Bounds on the size of Fe²⁴⁺ in its 2³S state

Fe²⁴⁺ has H = −½∇₁² − ½∇₂² − 26/r₁ − 26/r₂ + 1/r₁₂, in atomic units, in the continuum, with a fixed nucleus. ψ is its lowest ³S state, 2³S. Enclose ⟨r₁ + r₂⟩ and ⟨r₁² + r₂²⟩, using Hylleraas trial functions φ: exponentials times polynomials in r₁, r₂ and r₁₂, integrated in interval arithmetic. Bounds are rounded outwards. Widths are taken from the printed bounds; other table entries, intermediate steps and diagnostics use unrounded values.

Temple's L and the floor β are rounded down. The table's values of τ are rounded up.

Dropping the repulsion lowers every level, so the second ³S level of Fe²⁴⁺ is above the bare 1s3s energy, β = −338(1 + 1/9) = −3380/9 ≈ −375.56. The 286-term function has the energy U = −417.6614565279 and variance 6.43×10⁻⁶, so Temple gives L = U − 6.43×10⁻⁶/42.11 ≈ −417.661456681.

φ = exp(−25r₁ − 7r₂) − (1 ↔ 2) has E ≈ −414.2443, so by Eckart its angle to the 2³S state has tan θ ≤ τ = √((E − L)/(β − E)) = √(3.4171/38.689) ≈ 0.2972. Expanding ⟨ψ|A|φ⟩ about either state shows that their means differ by at most τ(Δ + Δ_ψ), with Δ and Δ_ψ the standard deviations of A in φ and ψ. For A ≥ 0, Cauchy–Schwarz also gives Weinhold's ⟨A⟩ ≥ (a − τΔ)²/(a(1 + τ²)). The gap limits Δ_ψ: Aψ holds the excitation energy ½⟨|∇A|²⟩, so Δ_ψ² ≤ ⟨|∇A|²⟩/(2(β − U)).

For A = r₁ + r₂, φ's direct term is 48/175 and its exchange term −0.05990, over a norm of 1 − 0.3194, so the mean is a ≈ 0.3150, with Δ = 0.1277. Here |∇A|² = 2, so Δ_ψ² ≤ 1/42.11, and ⟨A⟩ ≤ 0.3150 + 0.2972×(0.1277 + 0.1541) ≈ 0.3988. From below, ⟨A⟩ ≥ (0.3150 − 0.2972×0.1277)²/(0.3150×1.0883) ≈ 0.223.

For A = r₁² + r₂², φ's direct term is 2022/30625 and its exchange term −0.007487, over a norm of 1 − 0.3194, so the mean is a ≈ 0.08601, with Δ = 0.08288. Here |∇A|² = 4A, so Δ_ψ² ≤ 0.04750X for the unknown X = ⟨A⟩. Then X ≤ 0.1106 + 0.06477√X, and X ≤ 0.1344. From below, ⟨A⟩ ≥ (0.08601 − 0.2972×0.08288)²/(0.08601×1.0883) ≈ 0.0402.

Each row takes the same L, and all terms up to a total degree, with the exponents (26, 12.5) from degree 1 and (28.5, 15.5) from degree 6. The coefficients minimize E, but at degree 1 they are then rounded to two digits:
degree | terms | seconds | E − L | τ | ⟨r₁ + r₂⟩ in φ | in ψ | ⟨r₁² + r₂²⟩ in φ | in ψ
0 | 1 | 0.61 (mostly shared set-up) | 3.42 | 0.298 | 0.3150 | [0.223, 0.399] | 0.08601 | [0.040, 0.135]
1 | 4 | 0.16 | 0.00459 | 0.0105 | 0.2945 | [0.2924, 0.2972] | 0.06989 | [0.0687, 0.0711]
2 | 10 | 0.19 | 2.12×10⁻⁵ | 0.000709 | 0.2935 | [0.29333, 0.29366] | 0.06926 | [0.06918, 0.06934]
3 | 20 | 0.24 | 4.01×10⁻⁶ | 0.000309 | 0.2935 | [0.29341, 0.29356] | 0.06926 | [0.069226, 0.069293]
4 | 35 | 0.42 | 1.19×10⁻⁶ | 0.000169 | 0.29348 | [0.293445, 0.293521] | 0.069259 | [0.069241, 0.069278]
6 | 84 | 2.3 | 1.93×10⁻⁷ | 6.77×10⁻⁵ | 0.29348 | [0.293464, 0.293495] | 0.069259 | [0.069251, 0.069267]
8 | 165 | 6.1 | 1.55×10⁻⁷ | 6.07×10⁻⁵ | 0.29348 | [0.293466, 0.293494] | 0.069259 | [0.069252, 0.069266]
10 | 286 | 19 | 1.53×10⁻⁷ | 6.03×10⁻⁵ | 0.29348 | [0.293466, 0.293494] | 0.069259 | [0.069252, 0.069266]

The last intervals are 0.0095% and 0.020% of their middles wide. From degree 6 on, most of E − L is Temple's own gap U − L, so that only a better L would help much. The largest function's spreads are 0.0972 and 0.0516, against the bounds on Δ_ψ of 0.155 and 0.0574. What follows uses the last row. Without the repulsion, ⟨r₁² + r₂²⟩ would be 45/676, so the repulsion multiplies it by [1.04031, 1.04053]. The standard deviation of r₁ lies in [0.114417, 0.114466].